Magnetization steps of spins 1 on a 12-site fragment of the simple cubic lattice

All 12 sites have spin s = 1. H = Σ J Sᵢ·Sⱼ over 17 bonds:
J = 1 on 1–3, 1–5, 2–3, 2–6, 3–7, 4–5, 4–6, 5–7, 6–7, 6–8, 6–10, 7–9, 7–11, 8–9, 8–12, 10–11, 10–12
Bound the lowest energy E(S) of each total spin. With M the total Sᶻ, which M are provably the ground state's in H − hM?

Bounds on E(S) are rounded outwards (lower ones down, upper ones up), and the largest ε is rounded up. Gaps, steps and percentages come from the printed numbers.

The polarized state has E(12) = 17×1 = 17. A magnon Σ uᵢS⁻ᵢ lowers this by ε if εuᵢ = Σⱼ J sⱼ(uᵢ − uⱼ). Here Σⱼ J sⱼ is 2 on {1,2,4,9,11,12}, 3 on {3,5,8,10} and 5 on {6,7}, which leads to ε(ε − 4)(ε² − 5ε + 5)²(ε² − 7ε + 9)(ε⁴ − 13ε³ + 51ε² − 70ε + 28) = 0. The largest ε is the top root of ε⁴ − 13ε³ + 51ε² − 70ε + 28, just under 7.1776. With each spin split into 2s spins 1/2, magnons are bosons whose hard cores and SᶻSᶻ repulsion (J > 0) only raise the energy, so E(12 − k) ≥ 17 − 7.1776k, and ε is the saturation field.

For S = 10, split H − 6.6M into solvable pieces, whose minima add up to a lower bound. S(A) sums the spins on the sites A, and a ⊗ b → c gives the sizes of two spins and of their sum. M′ is a piece's own M:
  S₆·S₇ − M′ is least at 1 ⊗ 1 → 0: −2 − 1×0 = −2
  S₃·S(1,2) − 3M′ is least at 1 ⊗ 2 → 2: −1 − 3×2 = −7; likewise S₅·S(1,4), S₈·S(9,12) and S₁₀·S(11,12)
  0.4 S₆·S(2,4) − 1.2M′ is least at 1 ⊗ 2 → 2: 0.4×(−1) − 1.2×2 = −2.8; likewise S₇·S(9,11)
  0.4 S₆·S(8,10) − 1.2M′ is least at 1 ⊗ 2 → 2: 0.4×(−1) − 1.2×2 = −2.8; likewise S₇·S(3,5)
  0.2 S₆·S(2,4,8) − 0.8M′ is least at 1 ⊗ 3 → 3: 0.2×(−1) − 0.8×3 = −2.6; likewise S₆·S(2,4,10), S₇·S(3,9,11) and S₇·S(5,9,11)
  0.2 S₆·S(2,8,10) − 0.8M′ is least at 1 ⊗ 3 → 3: 0.2×(−1) − 0.8×3 = −2.6; likewise S₆·S(4,8,10), S₇·S(3,5,9) and S₇·S(3,5,11)
Bonds in several pieces get their full J: 0.4 + 3×0.2 = 1 on 2–6, 3–7 (and bonds equivalent by symmetry). The pieces' fields total 2×3 = 6 on 1, 12; 3 + 1.2 + 3×0.8 = 6.6 on 2, 3, 4, 5, 8, 9, 10, 11; 2×1.2 + 1 + 4×0.8 = 6.6 on 6, 7. The field missing on single spins costs at most 2×0.6×1 = 1.2. The sum is −2 − 4×7 − 2×2.8 − 2×2.8 − 4×2.6 − 4×2.6 − 1.2 = −63.2, so at M = S, E(S) ≥ −63.2 + 6.6S.

A moment bound minimizes ⟨H⟩ requiring only ⟨O†O⟩ ≥ 0 for spin polynomials O of a given degree (at degree 3, scalars and vectors on connected sites), and that S² acts as S(S+1) in the moments used. From degree 2 it also uses two facts about a sector's lowest state: ⟨[H, Sᵢ·Sⱼ×Sₖ]⟩ = 0, and ⟨[O, [H, O]]⟩ ≥ 0 for O = Σ c Sᵢ·Sⱼ. At S = 10 the sizes are 19 (<0.1 s), 441 (0.4 s) and 1582 (3 s) moments. Certified bounds on E(S), with the pieces retuned for each S:
S | multiplets | magnons ≥ | pieces ≥ | degree 1 ≥ | degree 2 ≥ | degree 3 ≥ | trial ≤
11 | 11 | 9.822 | 9.750 | −6.947 | 9.734 | 9.822 | 9.823
10 | 66 | 2.644 | 2.800 | −11.899 | 3.533 | 3.722 | 3.731
9 | 274 | −4.533 | −3.143 | −16.269 | −1.662 | −1.400 | −1.368
8 | 869 | −11.711 | −8.500 | −20.097 | −6.044 | −5.736 | −5.670
7 | 2211 | −18.888 | −12.775 | −23.410 | −9.781 | −9.460 | −9.372
6 | 4642 | −26.066 | −16.250 | −26.229 | −12.954 | −12.643 | −12.547
5 | 8162 | −33.244 | −19.143 | −28.574 | −15.600 | −15.315 | −15.215
4 | 12,078 | −40.421 | −21.700 | −30.464 | −17.734 | −17.489 | −17.394
3 | 14,938 | −47.599 | −23.000 | −31.923 | −19.356 | −19.162 | −19.081
2 | 15,026 | −54.776 | −23.000 | −32.980 | −20.475 | −20.334 | −20.274
1 | 11,298 | −61.954 | −23.000 | −33.665 | −21.139 | −21.045 | −21.008
0 | 4213 | −69.132 | −23.000 | −34.001 | −21.432 | −21.364 | −21.352

Relative to the spectrum's width, about 17 + 21.352 = 38.352, the worst gaps to the trial energies are 125% for magnons (at S = 0), 11% for pieces (at S = 4), 44% for degree 1 (at S = 11), 1.1% for degree 2 (at S = 7) and 0.26% for degree 3 (at S = 5).

M = S is lowest wherever its trial energy − hS is below the lower bound − hS′ of every other spin S′. That proves these steps below saturation:
  M = 0 between h = 0 and −21.045 + 21.352 = 0.307
  M = 1 between h = −21.008 + 21.364 = 0.356 and −20.334 + 21.008 = 0.674
  M = 2 between h = −20.274 + 21.045 = 0.771 and −19.162 + 20.274 = 1.112
  M = 3 between h = −19.081 + 20.334 = 1.253 and −17.489 + 19.081 = 1.592
  M = 4 between h = −17.394 + 19.162 = 1.768 and −15.315 + 17.394 = 2.079
  M = 5 between h = −15.215 + 17.489 = 2.274 and −12.643 + 15.215 = 2.572
  M = 6 between h = −12.547 + 15.315 = 2.768 and −9.46 + 12.547 = 3.087
  M = 7 between h = −9.372 + 12.643 = 3.271 and −5.736 + 9.372 = 3.636
  M = 8 between h = −5.67 + 9.46 = 3.79 and −1.4 + 5.67 = 4.27
  M = 9 between h = −1.368 + 5.736 = 4.368 and 3.722 + 1.368 = 5.09
  M = 10 between h = 3.731 + 1.4 = 5.131 and 9.822 − 3.731 = 6.091
  M = 11 between h = 9.823 − 3.722 = 6.101 and 17 − 9.823 = 7.177
The widest of these, at 11/12 of the full M, spans 15% of the saturation field. The graph is bipartite, so Lieb–Mattis gives S = 0 at h = 0 without any numerics.